Building a superpotential for the soft-core Coulomb potential in four dimensions, one function at a time

In the continuum in four dimensions, H = −½∇² + V(r) in atomic units, with V(r) = −1/√(r² + 100). Bound the lowest level E with ℓ = 0 and with ℓ = 2 by factorizing H. Errors are relative to the binding energy.

Bounds are rounded outwards (lower ones down, upper ones up). Errors come from the printed numbers, unless stated otherwise.

For ℓ = 0 and any φ(r), let A = d/dr − 3/(2r) + φ. On reduced radial functions H = ½A†A + L, where L = V + ½(φ′ + 3φ/r − φ²), so E ≥ inf L (Barta), as A†A ≥ 0. If the solution of Au = 0 has a finite norm and energy, it gives the upper bound ⟨L⟩. Maximizing inf L is a convex problem. Of 27 candidate terms, each step adds the one that does best and can be rounded and proved in interval arithmetic, with near ties going to the shorter formula. A few of the others, picked by rank, are compared with it, using unrounded and uncertified optima. The tables give each step's bounds, L at a few radii, and the time to round and prove the lower bound. Errors are measured from the middle of the node count's interval.

1. Alone, r/(400 + r²) leaves an error of 1.5%. Using r e^(−0.05r) instead would make it 1.3 times as large, and using r e^(−0.0025r²) instead would make it 1.9 times as large. With φ = 8.97r/(400 + r²), L = −1/√(100 + r²) + 17.94/(400 + r²) − 49.20045r²/(400 + r²)² ≥ −0.05518, tightest at r ≈ 0 and 14. Here u = r^(3/2) (400 + r²)^(−4.485).
2. Adding r e^(−0.04r²) removes 56% of the error. That gain would be 89% as large with r e^(−0.5r), 86% with r/(25 + r²) and 82% with 1/r. With φ = 8.7r/(400 + r²) + 0.0015r e^(−0.04r²), L = 0.003e^(−0.04r²) − 0.00006r²e^(−0.04r²) − 1/√(100 + r²) − 0.000001125r²e^(−0.08r²) + 17.4/(400 + r²) − 0.01305r²e^(−0.04r²)/(400 + r²) − 46.545r²/(400 + r²)² ≥ −0.05472, tightest at r ≈ 5.9 and 12. Here u = r^(3/2) (400 + r²)^(−4.35) exp(0.01875e^(−0.04r²)).
3. Adding r e^(−0.0025r²) removes 55% of the error. That gain would be 48% as large with r e^(−0.02r), under 1% with 1/√r and under 1% with a constant. With φ = 12r/(400 + r²) + 0.0015r e^(−0.04r²) − 0.00814r e^(−0.0025r²), φ′ = −12(20 + r)(r − 20)/(400 + r²)² + 0.00006(25 − 2r²)e^(−0.04r²) + 0.0000407(r² − 200)e^(−0.0025r²) and L ≥ −0.05452, tightest at r ≈ 5.7 and 15.
4. Adding r e^(−0.05r) removes 84% of the error. That gain would be 98% as large with r/√(25 + r²). With φ = 10.2r/(400 + r²) − 0.0001r e^(−0.04r²) − 0.01079r e^(−0.0025r²) + 0.009423r e^(−0.05r), φ′ = −10.2(20 + r)(r − 20)/(400 + r²)² + 0.000004(2r² − 25)e^(−0.04r²) + 0.00005395(r² − 200)e^(−0.0025r²) + 0.00047115(20 − r)e^(−0.05r) and L ≥ −0.054385, tightest at r ≈ 5.9, 12 and 22.
5. Adding r/(25 + r²) removes 55% of the error. That gain would be 93% as large with r/√(4 + r²). With φ = 4.6r/(400 + r²) + 0.00037r e^(−0.04r²) − 0.00926r e^(−0.0025r²) + 0.027674r e^(−0.05r) − 0.1354r/(25 + r²), φ′ = −4.6(20 + r)(r − 20)/(400 + r²)² + 0.0000148(25 − 2r²)e^(−0.04r²) + 0.0000463(r² − 200)e^(−0.0025r²) + 0.0013837(20 − r)e^(−0.05r) + 0.1354(5 + r)(r − 5)/(25 + r²)² and L ≥ −0.054371, tightest at r ≈ 4.5, 12 and 19.

A validated node count gives −0.054359512 < E < −0.054359511.
step | lower | error | upper | error | L(2) | L(6.2) | L(10) | L(15) | L(20) | time
1 | −0.05518 | 1.5% | −0.054324 | 0.065% | −0.05486 | −0.05391 | −0.05451 | −0.05511 | −0.05305 | 20 ms
2 | −0.05472 | 0.66% | −0.054291 | 0.13% | −0.05389 | −0.05471 | −0.05463 | −0.05444 | −0.05206 | 40 ms
3 | −0.05452 | 0.30% | −0.0543576 | 0.0035% | −0.05368 | −0.05450 | −0.05430 | −0.05451 | −0.05404 | 70 ms
4 | −0.054385 | 0.047% | −0.05435938 | 0.00024% | −0.053661 | −0.054382 | −0.054374 | −0.054366 | −0.054364 | 0.1 s
5 | −0.054371 | 0.021% | −0.05435912 | 0.00072% | −0.053977 | −0.054369 | −0.054370 | −0.054366 | −0.054364 | 0.2 s

Refitting without one term multiplies the final unrounded error by 2.3 (r/(400 + r²)), 1.5 (r e^(−0.04r²)), 12 (r e^(−0.0025r²)), 3.2 (r e^(−0.05r)) and 2.2 (r/(25 + r²)). At step 4 the dual optimum (uncertified), the lowest-energy distribution that these terms can't rule out, puts probabilities 0.33, 0.61 and 0.06 at r ≈ 5.56, 12.0 and 22.5. Its ⟨r⟩ ≈ 10.5 and ⟨V⟩ ≈ −0.0703 compare with the true 10.5 and −0.0703.

For ℓ = 2, L = V + ½(φ′ + 7φ/r − φ²).

1. Alone, r/√(100 + r²) leaves an error of 1.7%. Using r/(400 + r²) instead would make it 2.8 times as large, and using r e^(−0.05r) instead would make it 2.8 times as large. With φ = 0.21r/√(100 + r²), L = −0.16/√(100 + r²) − 0.02205r²/(100 + r²) − 0.105r²/(100 + r²)^(3/2) ≥ −0.02856, tightest at r ≈ 20. Here u = r^(7/2) exp(−0.21√(100 + r²)).
2. Adding r/√(400 + r²) removes 98% of the error. That gain would be 92% as large with r e^(−0.0004r²). With φ = 0.1395r/√(100 + r²) + 0.08657r/√(400 + r²), L = −0.442/√(100 + r²) + 0.34628/√(400 + r²) − 0.009730125r²/(100 + r²) − 0.012076515r²/√(40000 + 500r² + r⁴) − 0.00374718245r²/(400 + r²) − 0.06975r²/(100 + r²)^(3/2) − 0.043285r²/(400 + r²)^(3/2) ≥ −0.028086, tightest at r ≈ 13 and 25. Here u = r^(7/2) exp(−0.08657√(400 + r²) − 0.1395√(100 + r²)).
3. Adding r e^(−0.05r) removes 21% of the error. That gain would be 85% as large with r/(100 + r²). With φ = 0.144r/√(100 + r²) + 0.0846r/√(400 + r²) − 0.000347r e^(−0.05r), φ′ = 14.4/(100 + r²)^(3/2) + 33.84/(400 + r²)^(3/2) + 0.00001735(r − 20)e^(−0.05r) and L ≥ −0.0280837, tightest at r ≈ 14 and 28.

A validated node count gives −0.0280749188 < E < −0.0280749187.
step | lower | error | upper | error | L(8) | L(14) | L(20) | L(28) | L(40) | time
1 | −0.02856 | 1.7% | −0.028059 | 0.057% | −0.02430 | −0.02794 | −0.02855 | −0.02807 | −0.02703 | 20 ms
2 | −0.028086 | 0.039% | −0.028074883 | 0.00013% | −0.027957 | −0.028085 | −0.028080 | −0.028081 | −0.027978 | 60 ms
3 | −0.0280837 | 0.031% | −0.028074902 | 0.000060% | −0.027890 | −0.0280831 | −0.0280783 | −0.0280836 | −0.0280469 | 0.1 s

At step 3 the dual optimum (uncertified), the lowest-energy distribution that these terms can't rule out, puts probabilities 0.48 and 0.52 at r ≈ 14.5 and 27.2. Its ⟨r⟩ ≈ 21.1 and ⟨V⟩ ≈ −0.0452 compare with the true 21.1 and −0.0452.

These factorizations alone put the excitation energy between 0.026275 and 0.026297.